A moment bootstrap for the Hubbard model on the lonsdaleite lattice at n = 1

Spin-½ electrons move on an infinite three-dimensional lattice with sites A, B, C and D in each cell. Each cell's bonds, with the far end's cell offset in brackets, are of two types:
  α: A–B, C–D
  β: B–C, C–B(1,0,0), C–B(0,1,0), D–A(0,0,1), D–A(1,0,1), D–A(0,1,1)
Each site has four bonds.

  H = −Σ_bonds t T_ij + Σ_sites (U/2) q_i²,

with T_ij = Σ_σ (c†_iσ c_jσ + h.c.) and q_i = n_i − 1. Here t = 1 and U = 4. There is n = 1 electron per site, and e is the ground-state energy per site. Which families of operators raise the lower bound on e most?

Bounds on e are rounded outwards (lower ones down, upper ones up). Gaps and percentages come from the rounded bounds.

For any operators O_a, the matrix ⟨O_a† O_b⟩ is positive semidefinite. The expectation values (moments) of a ground state averaged over the symmetries of H, particle–hole included, obey this. So the least energy of all symmetric moments that do, and that have the given density, is a lower bound, which a sum of squares certifies. Sites are named by position, so B100 is site B of cell (1,0,0). The equation of motion
  [c↑(A111), H] = −[c↑(D010) + c↑(D100) + c↑(D110) + c↑(B111)] + 4(n↓(A111) − ½) c↑(A111)
suggests which O to try.

Positive density matrices on single bonds, kept throughout, give e ≥ −3.1232. At that optimum the amplitudes g = ⟨c†_i↑ c_j↑⟩ around a site have Σg² = 4 × 0.485² ≈ 0.941, above Pauli's limit ⟨n↑⟩(1 − ⟨n↑⟩) = 0.500 × 0.500 ≈ 0.250. Operators are taken from windows: those of radius 0 to 2, counted in bonds, around the sites B000 C000 B010 B100 hold 4, 14 and 39 sites. Taking as O every c_i and c†_i in the largest window gives −1.7436. That optimum has Σg² = 4 × 0.2323² ≈ 0.216. The site is empty, spin up, spin down or doubly occupied with probabilities 0.0286, 0.4714, 0.4714 and 0.0286, for which Cauchy–Schwarz allows 0.4714(√0.0286 + √0.0286)² ≈ 0.054, so no state has these moments. Adding b_iσ = (2n_i,−σ − 1)c_iσ gives −1.1335. With windows of radius 0, 1 and 2 this bound is −1.9094, −1.1881 and −1.1335.

Upper bounds come from trial states. Uncorrelated sites, filled at random so as to minimize just the on-site terms, have energy 0. A Hartree–Fock state (local spins up to 0.29, hardly any net spin) gives e ≤ −0.8618. Separate rods holding 3/4 of the bonds, in matrix-product states of bond dimension 50, give e ≤ −0.6955. A gap is the distance from a lower bound to −0.8618, relative to the energy 0.8618 gained over the uncorrelated sites.

Each round now tries every remaining family and keeps the best. One-site operators fill the window of radius 2, and the others that of radius 1, which has 13 bonds. Here a pair i, j is a bond; a triple i, j, k is any three connected sites; l is two bonds from i; S is the spin. Adjoints and all spin components are included. The 4-site ρ is the density matrix of the sites B000 C000 D000 A001. A ground state also has ⟨[H, O]⟩ = 0, which is tried for number-conserving O of low degree whose equation needs no new moments. Trials above a size limit were skipped. Each entry is the rise of the rounded lower bound, in percent of the distance 0.2717 from −1.1335 to the upper bound, and 0 stands for anything under 0.05.
family | new moments at first | round 1 | round 2 | round 3 | round 4 | round 5 | round 6
{n_i, n_i², S_i, c†_i c_j} | 184 | 0 | 0 | 0 | 0 | 0 | 0.2
{c_i c_i, c_i c_j} | 58 | 0 | 0 | 0 | 0 | 0 | 0
q_i c_j | 93 | 6.1 | 0.3 | 0.3 | 0.1 | 0.1 | kept
S_i c_j | 110 | 16.9 | kept | kept | kept | kept | kept
c†_i c_j c_j | 92 | 0.6 | 0.1 | 0 | 0 | 0.1 | 0.1
S_i S_j | 34 | 0 | 0 | 0 | 0 | 0 | 0
S_i b_j | 110 | 8.3 | 2.3 | 4.6 | kept | kept | kept
q_i q_j c_k | 459 | 0 | 0 | 0 | not tried | not tried | not tried
S_i c_l | 294 | 2.4 | 4.1 | kept | kept | kept | kept
4-site ρ | 264 | 0 | 0.2 | 0 | 0.1 | kept | kept
⟨[H, O]⟩ = 0 | 0 | 0 | 0.1 | 0.1 | 0 | 0 | 0
Most of what S_i b_j offered in round 1 is also supplied by S_i c_j. Most of what q_i c_j offered in round 1 is also supplied by S_i c_j.

In the ladder each row adds to those above it. The last columns are some uncertified means at one optimum. Sums and limits use their unrounded values.
added | moments | largest matrix | seconds for this solve alone | lower bound | gap | q_i² | T_ij on α | T_ij on β | S_i·S_j on α | S_i·S_j on β | Σg² | its Cauchy–Schwarz limit
bonds only | 13 | 4 | <0.1 | −3.1232 | 262% | 0.379 | 1.940 | 1.940 | −0.466 | −0.466 | 0.941 | 0.235
c_i | 31 | 39 | <0.1 | −1.7436 | 102% | 0.057 | 0.929 | 0.929 | −0.707 | −0.707 | 0.216 | 0.054
b_i | 78 | 78 | 0.1 | −1.1335 | 32% | 0.248 | 0.835 | 0.808 | −0.361 | −0.352 | 0.166 | 0.186
S_i c_j | 188 | 104 | 0.3 | −1.0877 | 26% | 0.284 | 0.864 | 0.816 | −0.184 | −0.180 | 0.171 | 0.203
S_i c_l | 595 | 164 | 2 | −1.0766 | 25% | 0.292 | 0.869 | 0.817 | −0.160 | −0.153 | 0.172 | 0.207
S_i b_j | 883 | 190 | 4 | −1.0640 | 23% | 0.301 | 0.876 | 0.819 | −0.158 | −0.157 | 0.174 | 0.210
4-site ρ | 1128 | 190 | 5 | −1.0636 | 23% | 0.301 | 0.874 | 0.819 | −0.155 | −0.157 | 0.174 | 0.210
q_i c_j | 1329 | 216 | 7 | −1.0634 | 23% | 0.301 | 0.874 | 0.820 | −0.155 | −0.157 | 0.174 | 0.211
{n_i, n_i², S_i, c†_i c_j} | 1488 | 216 | 7 | −1.0629 | 23% | 0.302 | 0.874 | 0.819 | −0.154 | −0.156 | 0.174 | 0.211
A spin with four neighbours has Σ_j S_i·S_j ≥ −1.5. In the row 'b_i', a site holds a spin with probability 0.752, which allows −1.128, yet the sum is −1.419. The later rows respect this to 0.01.

From the bound −1.0629 after round 6, leaving out c_i costs 0.1629; b_i costs 0.0717; S_i c_l costs 0.0165; S_i b_j costs 0.0128; S_i c_j costs 0.0107; q_i c_j costs 0.0006; {n_i, n_i², S_i, c†_i c_j} costs 0.0005; 4-site ρ costs 0.0003.

The gap 0.2011 of the best bound splits among the terms of H by the difference of their uncertified means:
term | coefficient per site | mean in the bound | in the best trial state | part of the gap
q_i² | 2 | 0.3017 | 0.3273 | 0.051
T_ij on α bonds | −0.5 | 0.8739 | 0.7596 | 0.057
T_ij on β bonds | −1.5 | 0.8195 | 0.7577 | 0.093

Result: −1.0629 ≤ e ≤ −0.8618, a gap of 23%.